Ising chain, with J₁, J₃, K, L and h

An infinite chain has spins σ = ±1. The energy is the sum over i of w = J₁σᵢ₋₁σᵢ + J₃σᵢ₋₃σᵢ + Kσᵢ₋₄σᵢ₋₂σᵢ + Lσᵢ₋₄σᵢ₋₃σᵢ₋₁σᵢ − hσᵢ. Bound the least energy per site, E₀, over all sequences, for (J₁, J₃, K, L, h) = (5, 4, −2, 7, 13), (−6, 2, −1, 3, 1) and (−2, 3, −1, 1, 1).

A sequence is a walk v → v′ on 16 states, the last four symbols, and w(x) is the cost of appending x. For any function u, u(v′) − u(v) telescopes, so E₀ ≥ min [w + u(v′) − u(v)] over all steps. Any cycle's mean cost is an upper bound, and the best u reaches the minimum mean cycle.

For (5, 4, −2, 7, 13), no step is cheaper than appending + to −−−−, so E₀ ≥ −5 − 4 − 2 − 7 − 13 = −31. Howard's policy iteration chooses one step p from each state, at first the cheapest. It keeps the best cycle, reroutes the states that miss it, and solves u(v) = w − (cycle mean) + u(v′) along p. The next round takes the steps of least w + u(v′). The table gives each round's p, after rerouting, and its u.

v | w(+) | w(−) | p₁ | u₁ | p₂ | u₂
++++ | 1 | −1 | − | 0 | − | 0
+++− | −23 | 23 | + | −82/7 | + | −82/7
++−+ | 5 | −5 | − | −10/7 | − | −10/7
++−− | −19 | 19 | + | 20/7 | + | 20/7
+−++ | −21 | 21 | + | −32/7 | + | −32/7
+−+− | −17 | 17 | + | −64/7 | + | −64/7
+−−+ | −17 | 17 | + | 64/7 | + | 64/7
+−−− | −13 | 13 | + | 132/7 | + | 2/7
−+++ | −9 | 9 | + | 26/7 | + | 26/7
−++− | −5 | 5 | + | 44/7 | + | 44/7
−+−+ | −13 | 13 | + | −34/7 | + | −34/7
−+−− | −9 | 9 | + | 90/7 | + | 90/7
−−++ | −3 | 3 | + | 94/7 | + | 94/7
−−+− | −27 | 27 | + | −134/7 | + | −134/7
−−−+ | −7 | 7 | + | 134/7 | − | 4/7
−−−− | −31 | 31 | + | 6/7 | + | −124/7

Gaps are relative to the full range of the energy per site, from the minimum to the maximum mean cycle, 306/7.
Round 1: repeating (−+−++++) gives E₀ ≤ −89/7. The worst step, −−−+ → −−+−, gives E₀ ≥ 7 − 134/7 − 134/7 = −219/7, a gap of 42%.
Round 2: repeating (−+−++++) gives E₀ ≤ −89/7. Take u = u₂. Then no excess Δ = w + u(v′) − u(v) + 89/7 is negative:

v | u | Δ(+) | Δ(−)
++++ | 0 | 96/7 | 0
+++− | −82/7 | 0 | 352/7
++−+ | −10/7 | 102/7 | 0
++−− | 20/7 | 0 | 204/7
+−++ | −32/7 | 0 | 312/7
+−+− | −64/7 | 0 | 362/7
+−−+ | 64/7 | 0 | 10/7
+−−− | 2/7 | 0 | 54/7
−+++ | 26/7 | 0 | 44/7
−++− | 44/7 | 0 | 100/7
−+−+ | −34/7 | 0 | 150/7
−+−− | 90/7 | 0 | 64/7
−−++ | 94/7 | 0 | 60/7
−−+− | −134/7 | 0 | 502/7
−−−+ | 4/7 | 130/7 | 0
−−−− | −124/7 | 0 | 306/7

Δ vanishes along +−+− → −+−+ → +−++ → −+++ → ++++ → +++− → ++−+ → +−+−, which repeats (++++−+−), so E₀ = (3K − J₁ − J₃ − 5L − 3h)/7 = −89/7. No other cycle ties. A cheapest fault, …(++++−+−) +++−+− (++++−+−)…, pays 44/7 on −+++ → +++−. Now vary J₃ alone. As E₀ is concave, certificates at the crossings and limits (not shown) prove the whole table.

a ground state | E₀ | range
(+) | J₃ − 3 | J₃ ≤ −19/2
(++++−) | (J₃ − 53)/5 | −19/2 ≤ J₃ ≤ −9/2
(++++−+−) | (−85 − J₃)/7 | −9/2 ≤ J₃ ≤ 19/2
(+++−+−) | (−31 − J₃)/3 | 19/2 ≤ J₃ ≤ 37/2
(+−) | 2 − J₃ | J₃ ≥ 37/2

For (−6, 2, −1, 3, 1), no step is cheaper than appending + to +−++, so E₀ ≥ −6 − 2 − 1 − 3 − 1 = −13.

v | w(+) | w(−) | p₁ | u₁ | p₂ | u₂ | p₃ | u₃
++++ | −3 | 3 | + | 0 | − | 26/3 | − | 26/3
+++− | 3 | −3 | − | −14 | − | 4/3 | − | 4/3
++−+ | −1 | 1 | + | −12 | − | 2/3 | − | 2/3
++−− | 5 | −5 | − | −14 | − | 0 | − | 0
+−++ | −13 | 13 | + | −14 | + | −8/3 | + | −8/3
+−+− | 5 | −5 | − | −20 | − | −14/3 | − | −14/3
+−−+ | −11 | 11 | + | −14 | + | −4 | + | −4
+−−− | 7 | −7 | − | −12 | − | 2/3 | − | 2/3
−+++ | −7 | 7 | + | −4 | + | 6 | + | 6
−++− | 11 | −11 | − | −22 | − | −20/3 | − | −20/3
−+−+ | −9 | 9 | + | −20 | + | −22/3 | + | −22/3
−+−− | 9 | −9 | − | −18 | − | −4 | − | −4
−−++ | −5 | 5 | + | −6 | − | 8/3 | − | 8/3
−−+− | 1 | −1 | − | −16 | − | −2/3 | + | −2
−−−+ | −7 | 7 | + | −10 | + | 0 | + | 0
−−−− | −1 | 1 | + | −8 | + | 10/3 | + | 10/3

Gaps are relative to the full range, 12.
Round 1: repeating (+) gives E₀ ≤ −3. A worst step, ++++ → +++−, gives E₀ ≥ 3 − 14 = −11, a gap of 67%.
Round 2: repeating (−−++−−) gives E₀ ≤ −13/3. The worst step, −−+− → −+−+, gives E₀ ≥ 1 − 22/3 + 2/3 = −17/3, a gap of 11%.
Round 3: repeating (−−++−−) gives E₀ ≤ −13/3. Take u = u₃. Then no excess Δ = w + u(v′) − u(v) + 13/3 is negative:

v | u | Δ(+) | Δ(−)
++++ | 26/3 | 4/3 | 0
+++− | 4/3 | 20/3 | 0
++−+ | 2/3 | 0 | 0
++−− | 0 | 16/3 | 0
+−++ | −8/3 | 0 | 40/3
+−+− | −14/3 | 20/3 | 0
+−−+ | −4 | 0 | 52/3
+−−− | 2/3 | 32/3 | 0
−+++ | 6 | 0 | 20/3
−++− | −20/3 | 68/3 | 0
−+−+ | −22/3 | 0 | 16
−+−− | −4 | 40/3 | 0
−−++ | 8/3 | 8/3 | 0
−−+− | −2 | 0 | 4/3
−−−+ | 0 | 0 | 28/3
−−−− | 10/3 | 0 | 16/3

Δ vanishes along −−−− → −−−+ → −−++ → −++− → ++−− → +−−− → −−−−, which repeats (++−−−−), so E₀ = (J₁ − J₃ + 3K − L + h)/3 = −13/3. No other cycle ties. A cheapest fault, …(++−−−−) ++++−−−− (++−−−−)…, pays 8/3 on −−++ → −+++. Now vary J₃ alone.

a ground state | E₀ | range
(+) | J₃ − 5 | J₃ ≤ 1
(++−−−−) | (−11 − J₃)/3 | 1 ≤ J₃ ≤ 4
(++++−−−−) | (−6 − J₃)/2 | 4 ≤ J₃ ≤ 20/3
(+++−−−−) | (−11 − 5J₃)/7 | 20/3 ≤ J₃ ≤ 9
(+++−−−) | 1 − J₃ | J₃ ≥ 9

For (−2, 3, −1, 1, 1), no step is cheaper than appending + to +−++, so E₀ ≥ −2 − 3 − 1 − 1 − 1 = −8.

v | w(+) | w(−) | p₁ | u₁ | p₂ | u₂ | p₃ | u₃ | p₄ | u₄ | p₅ | u₅
++++ | 0 | 0 | + | 0 | − | 10/3 | − | 20/7 | − | 20/7 | − | 20/7
+++− | 2 | −2 | − | −16 | − | 2/3 | − | 0 | − | 0 | − | 0
++−+ | 2 | −2 | − | −14 | − | 28/3 | − | 34/7 | + | 18/7 | − | 2/7
++−− | 4 | −4 | − | −14 | − | 0 | − | −6/7 | − | −6/7 | − | −6/7
+−++ | −8 | 8 | + | −8 | − | 22/3 | + | −16/7 | + | −16/7 | + | −16/7
+−+− | −2 | 2 | + | −12 | + | 26/3 | − | 4 | + | −4/7 | + | −4/7
+−−+ | −6 | 6 | + | −10 | + | 0 | + | −10/7 | + | −10/7 | + | −10/7
+−−− | 0 | 0 | + | −10 | − | 4/3 | − | 2/7 | − | 2/7 | − | 2/7
−+++ | 0 | 0 | + | 0 | − | 10/3 | − | 20/7 | − | 20/7 | − | 20/7
−++− | 6 | −6 | − | −20 | − | −10/3 | − | −4 | − | −4 | − | −4
−+−+ | −2 | 2 | + | −10 | + | 8 | + | −10/7 | + | −10/7 | + | −10/7
−+−− | 4 | −4 | − | −14 | − | 0 | − | −6/7 | − | −6/7 | − | −6/7
−−++ | −4 | 4 | + | −4 | − | 10/3 | + | 12/7 | + | 12/7 | + | 12/7
−−+− | −2 | 2 | + | −12 | + | 26/3 | − | 4 | + | −4/7 | + | −4/7
−−−+ | −6 | 6 | + | −10 | + | 0 | + | −10/7 | + | −10/7 | + | −10/7
−−−− | −4 | 4 | + | −14 | + | −4/3 | + | −18/7 | + | −18/7 | + | −18/7

Gaps are relative to the full range, 172/21.
Round 1: repeating (+) gives E₀ ≤ 0. A worst step, ++++ → +++−, gives E₀ ≥ −16, a gap of 195%.
Round 2: repeating (−−++−−) gives E₀ ≤ −8/3. The worst step, +−++ → −+++, gives E₀ ≥ −8 + 10/3 − 22/3 = −12, a gap of 114%.
Round 3: repeating (−−−+++−) gives E₀ ≤ −20/7. A worst step, +−+− → −+−+, gives E₀ ≥ −2 − 10/7 − 4 = −52/7, a gap of 56%.
Round 4: repeating (−−−+++−) gives E₀ ≤ −20/7. The worst step, ++−+ → +−+−, gives E₀ ≥ −2 − 4/7 − 18/7 = −36/7, a gap of 28%.
Round 5: repeating (−−−+++−) gives E₀ ≤ −20/7. Take u = u₅. Then no excess Δ = w + u(v′) − u(v) + 20/7 is negative:

v | u | Δ(+) | Δ(−)
++++ | 20/7 | 20/7 | 0
+++− | 0 | 36/7 | 0
++−+ | 2/7 | 16/7 | 0
++−− | −6/7 | 44/7 | 0
+−++ | −16/7 | 0 | 64/7
+−+− | −4/7 | 0 | 32/7
+−−+ | −10/7 | 0 | 68/7
+−−− | 2/7 | 8/7 | 0
−+++ | 20/7 | 20/7 | 0
−++− | −4 | 92/7 | 0
−+−+ | −10/7 | 0 | 40/7
−+−− | −6/7 | 44/7 | 0
−−++ | 12/7 | 0 | 8/7
−−+− | −4/7 | 0 | 32/7
−−−+ | −10/7 | 0 | 68/7
−−−− | −18/7 | 0 | 48/7

Δ vanishes along −−−− → −−−+ → −−++ → −+++ → +++− → ++−− → +−−− → −−−−, which repeats (+++−−−−), so E₀ = (3J₁ − 5J₃ + 3K + 3L + h)/7 = −20/7. No other cycle ties. A cheapest fault, …(+++−−−−) ++−−−− (+++−−−−)…, pays 8/7 on −−++ → −++−. Now vary h ≥ 0 alone.

a ground state | E₀ | range
(+++−−−−) | (h − 21)/7 | 0 ≤ h ≤ 7/3
(+++−−−) | −8/3 | 7/3 ≤ h ≤ 3
(+++−+−) | (−5 − h)/3 | 3 ≤ h ≤ 4
(+) | 1 − h | h ≥ 4